Testing whether energies add for a hindered plane rotor

(a) A plane rotor has H = −d²/dθ² + V with V = −(1/2) cos θ + 9 cos 3θ, on 2π-periodic functions and in units of its rotational constant. E₀ is its lowest energy. The ground state has no node, so work among states even in θ. With c = cos θ ∈ [−1, 1], V = 36c³ − 55c/2. Let e₁ and e₂ be the corresponding energies with V replaced by V₁ = 36c³ and by V₂ = −55c/2. Prove or refute the claim E₀ ≥ e₁ + e₂.
(b) As in (a), with V = −4 cos θ + 9 cos 3θ (which becomes 36c³ − 31c), V₁ = −31c and V₂ = 36c³.

Bounds are rounded outwards (lower ones down, upper ones up). Percentages and bounds on e₁ + e₂ come from the rounded numbers as printed.

(a) Adding the two Hamiltonians counts the kinetic energy twice, so the claim is not automatic. For real W(θ), integrating ‖ψ′ + Wψ‖² by parts gives H = A†A + U, with A = d/dθ + W and U = V + W′ − W². As A†A ≥ 0, H ≥ inf U, and a number lies under U if the difference can be written with no negative term.

For V₁. Take ψ = 1 − 3c/2, so that ψ′ = (3/2) sin θ. Averaging over the normalized measure, ⟨cⁿ⁺²⟩/⟨cⁿ⟩ = (n + 1)/(n + 2) and odd moments vanish, so ⟨c²⟩ = 1/2 and ⟨c⁴⟩ = 3/8. Then
  norm = ⟨9c²/4 − 3c + 1⟩ = 9/8 + 1 = 17/8
  kinetic = ⟨−9c²/4 + 9/4⟩ = −9/8 + 9/4 = 9/8
  potential = ⟨81c⁵ − 108c⁴ + 36c³⟩ = −81/2
and e₁ ≤ (9/8 − 81/2)/(17/8) = −315/17 < −18.52.

For V₂. Take ψ = 1 + c, so that ψ′ = −sin θ. Averaging over the normalized measure, ⟨cⁿ⁺²⟩/⟨cⁿ⟩ = (n + 1)/(n + 2) and odd moments vanish, so ⟨c²⟩ = 1/2. Then
  norm = ⟨c² + 2c + 1⟩ = 1/2 + 1 = 3/2
  kinetic = ⟨−c² + 1⟩ = −1/2 + 1 = 1/2
  potential = ⟨−55c³/2 − 55c² − 55c/2⟩ = −55/2
and e₂ ≤ (1/2 − 55/2)/(3/2) = −18.

For V. With W = ac² sin θ, U = a²c⁶ − a²c⁴ + (3a + 36)c³ − (2a + 55/2)c, and inf U is largest near a = −3.71. For W = −4c² sin θ,
  W′ = 8c − 12c³ and W² = 16c⁴ − 16c⁶
  U = 16c⁶ − 16c⁴ + 24c³ − 39c/2
  U + 8 = 16c⁶ − 16c⁴ + 24c³ − 39c/2 + 8 = (c − 3/5)²[(c + 1)[(c + 1)[16(c − 2/5)² + 208/25] + 1208/125] + 168/125] + (381c/6250 + 376/3125) ≥ 0
so E₀ ≥ −8.

So e₁ + e₂ ≤ −36.52 < −8.00 ≤ E₀, and the claim is true here. Numerically (uncertified) e₁ ≈ −29.109, e₂ ≈ −23.856 and E₀ ≈ −3.594, so the sum is off by 872% of the zero-point energy (5.66).

(b) For V₁. Take ψ = 1 + c, so that ψ′ = −sin θ. Averaging over the normalized measure, ⟨cⁿ⁺²⟩/⟨cⁿ⟩ = (n + 1)/(n + 2) and odd moments vanish, so ⟨c²⟩ = 1/2. Then
  norm = ⟨c² + 2c + 1⟩ = 1/2 + 1 = 3/2
  kinetic = ⟨−c² + 1⟩ = −1/2 + 1 = 1/2
  potential = ⟨−31c³ − 62c² − 31c⟩ = −31
and e₁ ≤ (1/2 − 31)/(3/2) = −61/3 < −20.33.

For V₂. Take ψ = 1 − c, so that ψ′ = sin θ. Averaging over the normalized measure, ⟨cⁿ⁺²⟩/⟨cⁿ⟩ = (n + 1)/(n + 2) and odd moments vanish, so ⟨c²⟩ = 1/2 and ⟨c⁴⟩ = 3/8. Then
  norm = ⟨c² − 2c + 1⟩ = 1/2 + 1 = 3/2
  kinetic = ⟨−c² + 1⟩ = −1/2 + 1 = 1/2
  potential = ⟨36c⁵ − 72c⁴ + 36c³⟩ = −27
and e₂ ≤ (1/2 − 27)/(3/2) = −53/3 < −17.66.

For V. With W = ac² sin θ, U = a²c⁶ − a²c⁴ + (3a + 36)c³ − (2a + 31)c, and inf U is largest near a = −3.24. For W = −3c² sin θ,
  W′ = 6c − 9c³ and W² = 9c⁴ − 9c⁶
  U = 9c⁶ − 9c⁴ + 27c³ − 25c
  U + 983/81 = 9c⁶ − 9c⁴ + 27c³ − 25c + 983/81 = (c − 2/3)²[9c²(c + 2/3)² + (c + 1)(80/3 − c) + 23/36] + 67c²/12 ≥ 0
so E₀ ≥ −983/81 > −12.14.

So e₁ + e₂ ≤ −37.99 < −12.14 ≤ E₀, and the claim is true here. Numerically (uncertified) e₁ ≈ −27.127, e₂ ≈ −29.109 and E₀ ≈ −5.395, so the sum is off by 895% of the zero-point energy (5.68).